Effective mass along ∇x from the ground state's density, in an orthorhombic lattice with space group Pnma

In the infinite continuum, H = −∇² + (∇²√ρ)/√ρ has ground state √ρ, where

ρ = 1 + 0.2 C₁ + 0.4 C₂ − 0.2 C₃
C₁ = sin y sin z
C₂ = sin x sin y cos z
C₃ = sin 2x sin y

The coordinates are the phases of the reciprocal basis vectors, in which ∇² = ∂x² + 1.5∂y² + 2∂z². For small k along ∇x the lowest band is φ|k|². Bound φ = m/m*, which is also a mean-field condensate's superfluid fraction at this density.

Bounds are rounded outwards (lower ones down, upper ones up). Percentages come from the printed numbers.

For periodic u, the state √ρ exp(iκ(x + u)) has energy κ²J, where J = ⟨ρ|∇(x + u)|²⟩ is a mean over the cell. The best u is exact to order κ², so φ = min J. Subdividing the cell proves 0.42 ≤ ρ ≤ 1.58, so φ ≥ 0.42. By Cauchy–Schwarz, any conserved current also gives a lower bound. A uniform one gives φ ≥ 1/⟨1/ρ⟩ ≥ 0.95, and straight streamlines (Leggett) the mean of each line's harmonic mean, φ ≥ 0.96. At fixed x, ρ averages to 1, so no u(x) improves on φ ≤ 1.

Any u has a residual r = ∇·ρ∇(x + u), and correcting it would lower J by exactly ⟨r (−∇·ρ∇)⁻¹ r⟩. Replacing ρ there by its extremes puts the minimum between J − R/0.42 and J − R/1.58, where R = ⟨r (−∇²)⁻¹ r⟩. These 16 waves are needed, with −∇²f = tf:

wave | t | mean square
f₁ = cos x sin y cos z | 4.5 | 1/8
f₂ = cos 2x sin y | 5.5 | 1/4
f₃ = sin x cos z | 3 | 1/4
f₄ = sin 2x | 4 | 1/2
f₅ = cos 2x sin z | 6 | 1/4
f₆ = sin x cos 2y cos z | 9 | 1/8
f₇ = cos x sin 2z | 9 | 1/4
f₈ = sin 2x cos 2y | 10 | 1/4
f₉ = sin 3x cos z | 11 | 1/4
f₁₀ = cos 2x cos 2y sin z | 12 | 1/8
f₁₁ = sin 2x cos 2z | 12 | 1/4
f₁₂ = cos x cos 2y sin 2z | 15 | 1/8
f₁₃ = sin 4x | 16 | 1/2
f₁₄ = sin 3x cos 2y cos z | 17 | 1/8
f₁₅ = sin 2x cos 2y cos 2z | 18 | 1/8
f₁₆ = sin 4x cos 2y | 22 | 1/4

∇x·∇C₁ = 0, ∇x·∇C₂ = f₁ and ∇x·∇C₃ = 2 f₂. So u = 0 has r = 0.4 f₁ − 0.4 f₂ and R = 0.4²×(1/8)/4.5 + 0.4²×(1/4)/5.5 ≈ 0.01172, giving 0.972 ≤ φ ≤ 0.993. Next vary u in f₁ and f₂.

−∇·(C₁∇f₁) = (5/4) f₇ − 2 f₁₂
−∇·(C₂∇f₁) = (1/4) f₄ − (5/8) f₈ + (3/4) f₁₁ − (9/8) f₁₅
−∇·(C₃∇f₁) = (1/4) f₃ − f₆ + (5/4) f₉ − 2 f₁₄
−∇·(C₁∇f₂) = 2 f₅ − (7/2) f₁₀
−∇·(C₂∇f₂) = −(1/2) f₃ + (5/4) f₆ + (3/2) f₉ − (9/4) f₁₄
−∇·(C₃∇f₂) = 2 f₁₃ − (11/4) f₁₆

With coefficients c₁ and c₂, J = 1 − 0.1 c₁ + 0.2 c₂ + 0.5625 c₁² + 1.375 c₂². Near its minimum, u = 0.089 f₁ − 0.073 f₂ has J ≈ 0.988283 and
r = −0.0005 f₁ + 0.0015 f₂ − 0.01015 f₃ − 0.0089 f₄ + 0.0292 f₅ + 0.0187 f₆ − 0.02225 f₇ + 0.02225 f₈ + 0.06605 f₉ − 0.0511 f₁₀ − 0.0267 f₁₁ + 0.0356 f₁₂ − 0.0292 f₁₃ − 0.1013 f₁₄ + 0.04005 f₁₅ + 0.04015 f₁₆.
Then R ≈ 0.0003684 (its largest parts being 27% from f₉, 20% from f₁₄ and 9.6% from f₅), so 0.98740 ≤ φ ≤ 0.98805. The best u has the symmetry of ∇x·∇ρ, and all such waves up to a cutoff give:

symmetrized waves in u | J ≤ | φ ≥ | φ ≤ | width/(1 − φ) | time
6 with t ≤ 5.5 | 0.98827 | 0.98743 | 0.98805 | 5.1% | 1 ms
14 with t ≤ 10.5 | 0.98820 | 0.98751 | 0.98802 | 4.2% | 0.9 ms
31 with t ≤ 18.5 | 0.987914 | 0.987842 | 0.987895 | 0.44% | 5 ms
69 with t ≤ 34 | 0.9878817 | 0.9878761 | 0.9878802 | 0.034% | 2 ms
153 with t ≤ 58 | 0.98787891 | 0.98787871 | 0.98787886 | 0.0012% | 8 ms

So 1.01226986 ≤ m*/m ≤ 1.01227002. Second order in ρ − 1 gives 1 − 0.01172, which is provably too high, by about 3.3% of 1 − φ. Along ∇y, φ lies in [0.9859, 0.9860], so that direction is heavier. Along ∇z, φ lies in [0.9849, 0.9850], so that direction is heavier.

Changing the modulation gives:

ρ | second order | certified φ
1 + 0.1 C₁ + 0.2 C₂ − 0.1 C₃ | 0.9971 | [0.9970, 0.9971]
1 + 0.4 C₂ − 0.2 C₃ | 0.9883 | [0.9879, 0.9880]
1 + 0.2 C₁ − 0.2 C₃ | 0.9927 | [0.9926, 0.9927]
1 + 0.2 C₁ + 0.4 C₂ | 0.9956 | [0.9954, 0.9955]